Lattice gas on the maple-leaf lattice, with a hard core, V₂, V₂′ and V₂″

The infinite maple-leaf lattice consists of the integer points (x, y) with x + 3y not divisible by 7, with metric R² = x² + xy + y². Each site has an occupation n = 0 or 1, and H = Σ V nᵢnⱼ, counting each pair once, with couplings labelled by symmetry class. No two particles may form a pair of class 1, 1′ or 1″.

class | R² | example | pairs per site
1 | 1 | (1,0) to (2,0) | 1
1′ | 1 | (1,0) to (0,1) | 1
1″ | 1 | (0,1) to (1,1) | 1/2
2 | 3 | (−1,0) to (0,1) | 1
2′ | 3 | (2,0) to (0,1) | 1
2″ | 3 | (1,0) to (0,2) | 1/2

Bound the least energy per site E₀ at each density θ from 0 to close packing, for (V₂, V₂′, V₂″) = (6, 5, 1), (10, −4, 9), (8, 8, −1) and (5, 1, −4).

With spatial averages θ = ⟨n⟩ and P = ⟨nᵢnⱼ⟩, the energy per site is E = V₂P₂ + V₂′P₂′ + (1/2)V₂″P₂″. An inequality that holds in every state of a small cluster can be averaged over all the cluster's symmetry images. That makes it a linear constraint on these moments in any configuration, periodic or not. Below, a, b, c, … are the values on a cluster's sites, in order, and brackets give the classes of their pairs. Coexisting domains of two structures attain the chord between their points (θ, E). Kanamori's method proves a chord to be E₀ by writing E minus the chord as a sum of nonnegative terms.

For (6, 5, 1), E = 6P₂ + 5P₂′ + (1/2)P₂″. A search of periodic cells suggests these structures, with moments (θ, P₂, P₂′, P₂″):
I: the empty lattice; (0, 0, 0, 0); E = 0
II: particles only at (0,−1), (2,−1), (0,1), (2,1), (0,3), (0,5), with periods (6,−2), (2,4) (24-site cell); (1/4, 0, 0, 0); E = 0
III: particles only at (2,−2), (4,−2), (−2,−1), (0,−1), (2,0), (−2,1), (0,1), (3,1), (−1,3), (2,3), (4,3), (0,4), with periods (7,0), (0,7) (42-site cell); (2/7, 0, 1/7, 1/7); E = 11/14
IV: particles only where x − y ≡ 0 mod 3 (18-site cell); (1/3, 1/3, 1/3, 1/3); E = 23/6

Chord I–II is exact, as E = 6P₂ + 5P₂′ + (1/2)P₂″ ≥ 0.
On the rhombus a (1,0), b (0,1), c (1,1), d (0,2) [ab, ac, bc, bd, cd excluded; ad in class 2″], the integer N = a+b+c+d has ⟨N⟩ = 4θ and ⟨N²⟩ = 4θ + 2P₂″, so (N−1)(N−2) ≥ 0 gives L₁ = 1 − 4θ + P₂″ ≥ 0.
On the rhombus a (1,0), b (2,0), c (0,1), d (1,1) [ab, ac, ad, bd, cd excluded; bc in 2′], N = a+b+c+d has ⟨N⟩ = 4θ and ⟨N²⟩ = 4θ + 2P₂′, so (N−1)(N−2) ≥ 0 gives L₂ = 1 − 4θ + P₂′ ≥ 0.
Chord II–III is exact, as E − (22θ − 11/2) = (1/2)L₁ + 5L₂ + 6P₂ ≥ 0.
On (1,0), (2,1), (0,2) [bc in 2; ab in 2′; ac in 2″], (b+c−a)(b+c−a−1) ≥ 0 gives L₃ = θ + P₂ − P₂′ − P₂″ ≥ 0.
Chord III–IV is exact, as E − (64θ − 35/2) = (13/2)L₁ + 11L₂ + 6L₃ ≥ 0.
On (−1,0), (0,1) [in class 2], L₄ = ⟨b(1−a)⟩ = θ − P₂ ≥ 0.
Also 1/3 − θ = (1/6)L₁ + (1/6)L₂ + (1/6)L₃ + (1/6)L₄, so IV is close-packed.

So at chemical potential μ the ground state has θ = 1/4 for 0 < μ < 22 and θ = 2/7 for 22 < μ < 64. A linear program at fixed θ also bounds E₀, starting from the range that the one-site moment leaves each term alone (Fréchet's inequalities). The table gives its bound at the θ of II, III and IV as larger clusters are admitted, and the worst gap there, relative to |E| = 23/6 of IV.

θ | 1/4 | 2/7 | 1/3 | gap
each term alone (Fréchet) | 0 | 0 | 0 | 100%
plus L on ≤ 3 sites | 0 | 0 | 0 | 100%
plus L on ≤ 4 sites | 0 | 11/14 | 23/6 | 0

For (10, −4, 9), E = 10P₂ − 4P₂′ + (9/2)P₂″. The candidates are:
I: θ = 0, E = 0
V: particles only at (0,−1), (2,0), (0,1), (3,1), (5,1), (0,4), with periods (6,−2), (2,4) (24-site cell); (1/4, 0, 1/4, 0); E = −1
III: θ = 2/7, E = 1/14
IV: θ = 1/3, E = 7/2

Chord I–V is exact, as E + 4θ = 4L₃ + 6P₂ + (17/2)P₂″ ≥ 0.
Chord V–III is exact, as E − (30θ − 17/2) = (17/2)L₁ + 4L₃ + 6P₂ ≥ 0.
Chord III–IV is exact, as E − (72θ − 41/2) = (29/2)L₁ + 6L₂ + 10L₃ ≥ 0.
So θ = 1/4 for −4 < μ < 30 and θ = 2/7 for 30 < μ < 72. At θ = 1/3 the linear program's bound, with Fréchet's inequalities always kept, drops from 7/2 to −4/3 without L₁, 3/2 without L₂ and 1/6 without L₃. No other single L matters there.

For (8, 8, −1), E = 8P₂ + 8P₂′ − (1/2)P₂″. The candidates are:
I: θ = 0, E = 0
VI: particles only where 2x − y ≡ 1, 6, 12, 16 mod 21 (18-site cell); (2/9, 0, 0, 2/9); E = −1/9
VII: particles only where 4x + 5y ≡ 1, 9, 11, 17, 19, 27 mod 28 (24-site cell); (1/4, 0, 0, 1/12); E = −1/24
VIII: particles only where 4x + 5y ≡ 1, 3, 9, 11, 17, 19, 25, 27, 34, 36 mod 42 (36-site cell); (5/18, 0, 1/9, 1/6); E = 29/36
III: θ = 2/7, E = 15/14
IV: θ = 1/3, E = 31/6

Chord I–VI is exact, as E + (1/2)θ = (1/2)L₃ + (15/2)P₂ + (17/2)P₂′ ≥ 0.
On a (1,0), b (2,0), c (0,1), d (1,1), e (2,1), f (0,2), g (2,2), k (0,3), l (1,3), add these lines, whose means follow the arrows:
  2f − (k + l) − 2e − 3(a + b + c) − 4d → −15θ
  dk + el + fl + gk − ef → 3P₂
  3(ae + bc) → 6P₂′
  −3af → −3P₂″
  2ck − 2bf → 0, in a further class 3, with R² = 4
  ce − bg → 0, in a further class 3′, with R² = 4
  dl − ek → 0, in a further class 3″, with R² = 4
Over 52 allowed states the least sum is −4, so L₅ = 4 − 15θ + 3P₂ + 6P₂′ − 3P₂″ ≥ 0.
Chord VI–VII is exact, as E − ((5/2)θ − 2/3) = (1/6)L₅ + (15/2)P₂ + 7P₂′ ≥ 0.
Chord VII–VIII is exact, as E − ((61/2)θ − 23/3) = 7L₂ + (1/6)L₅ + (15/2)P₂ ≥ 0.
Chord VIII–III is exact, as E − ((67/2)θ − 17/2) = (17/2)L₂ + (1/2)L₃ + (15/2)P₂ ≥ 0.
Chord III–IV is exact, as E − (86θ − 47/2) = (15/2)L₁ + 16L₂ + 8L₃ ≥ 0.
So θ = 2/9 for −1/2 < μ < 5/2, θ = 1/4 for 5/2 < μ < 61/2, θ = 5/18 for 61/2 < μ < 67/2 and θ = 2/7 for 67/2 < μ < 86. At θ = 1/3 the linear program's bound drops from 31/6 to 8/3 without L₁, 61/18 without L₂ and 5/2 without L₃. No other single L matters there.

For (5, 1, −4), E = 5P₂ + P₂′ − 2P₂″. The candidates are:
I: θ = 0, E = 0
VI: θ = 2/9, E = −4/9
VIII: θ = 5/18, E = −2/9
III: θ = 2/7, E = −1/7
IV: θ = 1/3, E = 4/3

Chord I–VI is exact, as E + 2θ = 2L₃ + 3P₂ + 3P₂′ ≥ 0.
Chord VI–VIII is exact, as E − (4θ − 4/3) = L₃ + (1/3)L₅ + 3P₂ ≥ 0.
Chord VIII–III is exact, as E − (10θ − 3) = 3L₂ + 2L₃ + 3P₂ ≥ 0.
Chord III–IV is exact, as E − (31θ − 9) = 3L₁ + 6L₂ + 5L₃ ≥ 0.
So θ = 2/9 for −2 < μ < 4, θ = 5/18 for 4 < μ < 10 and θ = 2/7 for 10 < μ < 31. At θ = 1/3 the linear program's bound drops from 4/3 to 1/3 without L₁, 2/3 without L₂ and −1/3 without L₃. No other single L matters there.

The searches whose results were kept took 0.1 s, with candidate clusters and inequalities already listed.